Rydberg blockade on a 22-site patch of the honeycomb lattice, at detuning Δ = 1

22 atoms sit on a triangular grid of spacing 1 (dots are empty):
 .   .   .   1   .   .   .
   .   .   2   .   .   .
 3   4   .   5   .   .   6
   .   7   8   .   9  10
 .   .   .  11  12   .   .
   .  13  14   .  15  16
17  18   .  19   .   .  20
   .   .  21   .   .   .
 .   .   .  22   .   .   .
A radius of 1.9 blockades 51 pairs. No such pair may be doubly excited. In units of half the Rabi frequency, H = −Σ σˣᵢ − Δk on the allowed configurations, where k counts excited atoms and Δ = 1. Bound the lowest energy E₀.

Bounds, including those on Hψ/ψ, ⟨k⟩ and the cliques' levels, are rounded outwards (lower ones down, upper ones up). Widths come from the printed bounds.

Keeping the blockade only inside the cliques {1,2,5}, {3,4,7}, {6,9,10}, {8,11,12,14}, {13,17,18}, {15,16,20}, {19,21,22} enlarges the space, which can only lower the energy. Each clique is then a superatom whose drive grows as √size, with lowest level −(1 + √(1 + 4×4))/2 > −2.562 and −(1 + √(1 + 4×3))/2 > −2.303, so E₀ ≥ −2.562 − 6×2.303 = −16.38.

Off-diagonal elements are ≤ 0, so E₀ ≥ min Hψ/ψ for any ψ > 0 (Barta). The N(k) configurations with k excitations leave at most F(k) atoms free to be excited. Take ψ = 0.76ᵏ. Then Hψ/ψ (last column) is lowest for an excited set that leaves the most free:
k | N | such a set | its free atoms | F | −k/0.76 − k − 0.76F ≥
0 | 1 | {} | {1…22} | 22 | −16.72
1 | 22 | {1} | {3,4,6…22} | 19 | −16.76
2 | 180 | {1,3} | {6,8…22} | 16 | −16.8
3 | 717 | {1,3,6} | {8,11…22} | 13 | −16.83
4 | 1504 | {1,3,6,17} | {8,11,12,14,15,16,19,20,21,22} | 10 | −16.87
5 | 1659 | {1,3,6,17,20} | {8,11,12,14,19,21,22} | 7 | −16.9
6 | 877 | {1,3,6,17,20,22} | {8,11,12,14} | 4 | −16.94
7 | 162 | {1,3,6,8,13,15,21} | {} | 0 | −16.22
So this ψ gives E₀ ≥ −16.94. From above, ψ = 0.8ᵏ weights the rows by N×0.64ᵏ ≈ 1, 14.1, 73.7, 188, 252, 178, 60.3, 7.12. The unrounded weights give ⟨k⟩ ≥ 3.920, so E₀ ≤ −(1 + 2/0.8)⟨k⟩ ≤ −13.72.

Now let ψ be any function of k. Barta gives E₀ ≥ −16.84 if every ratio r(k) = ψ(k+1)/ψ(k) has F(k)r(k) ≤ 16.84 − k − k/r(k−1). Rounding each down:
  r(0) = 16.84/22 → 0.7654
  r(1) = (16.84 − 1 − 1/0.7654)/19 → 0.7649
  r(2) = (16.84 − 2 − 2/0.7649)/16 → 0.764
  r(3) = (16.84 − 3 − 3/0.764)/13 → 0.7625
  r(4) = (16.84 − 4 − 4/0.7625)/10 → 0.7594
  r(5) = (16.84 − 5 − 5/0.7594)/7 → 0.7508
  r(6) = (16.84 − 6 − 6/0.7508)/4 → 0.7121
and finally 16.84 − 7 − 7/0.7121 ≈ 0.0099 ≥ 0. This is a tridiagonal eigenproblem with squared off-diagonals (k+1)F(k) = 22, 38, 48, 52, 50, 42, 28. Rayleigh's upper bound replaces F(k) by its mean (k+1)N(k+1)/N(k), giving 22, 2²×180/22 ≈ 32.7, 3²×717/180 ≈ 35.9, 4²×1504/717 ≈ 33.6, 5²×1659/1504 ≈ 27.6, 6²×877/1659 ≈ 19.0, 7²×162/877 ≈ 9.05.

Or each excited atom brings its own factor:
atoms | neighbours | factor | true occupation ≈
1, 3, 6, 17, 20, 22 | 1: {2,5} | 0.8 | 0.45
2, 4, 10, 16, 18, 21 | 2: {1,4,5,8} | 0.8 | 0.11
5, 7, 9, 13, 15, 19 | 5: {1,2,7,8,9,11} | 0.69 | 0.07
8, 12, 14 | 8: {2,4,5,7,11,12,14} | 0.69 | 0.14
11 | 11: {5,7,8,9,12,13,14,15,19} | 0.55 | 0.08
Of the 5122 configurations, none is worse than the first of these three:
  none excited, all free: −12×0.8 − 9×0.69 − 0.55 ≥ −16.360
  {1,3,8,9,16,18,19} excited, none free: −7 − 4/0.8 − 3/0.69 ≥ −16.348
  {1,3,8,9,16,17,19} excited, none free: −7 − 4/0.8 − 3/0.69 ≥ −16.348
So E₀ ≥ −16.360, against −16.94 with one factor.

Barta's and Rayleigh's bounds, each optimized separately, with parameters counted after symmetry and widths relative to the 7.3535 that driving provably gains below −7:
  ψ(k), from the two tridiagonal eigenvalues (7 parameters): [−16.8392, −13.7622], 42%
  a factor per excited atom (5 parameters): [−16.3489, −14.2640], 28%
  × a function of k (11 parameters): [−15.6972, −14.2720], 19%
  × a factor per free atom (15 parameters, 0.1 s): [−14.7455, −14.3443], 5.5%
  × pair factors at distance 2 in the blockade graph (28 parameters, 0.5 s): [−14.5781, −14.3478], 3.1%
  eigenvector (all 5122 configurations): [−14.3536, −14.3535]

Elsewhere ψ(k) gives [−4.74, −4.35] at Δ = −4, [−12.70, −10.36] at Δ = 0, [−21.84, −18.40] at Δ = 2 and [−141.38, −140.45] at Δ = 20. For large Δ the ends approach −7Δ − 28/Δ and −7Δ − 9.05/Δ.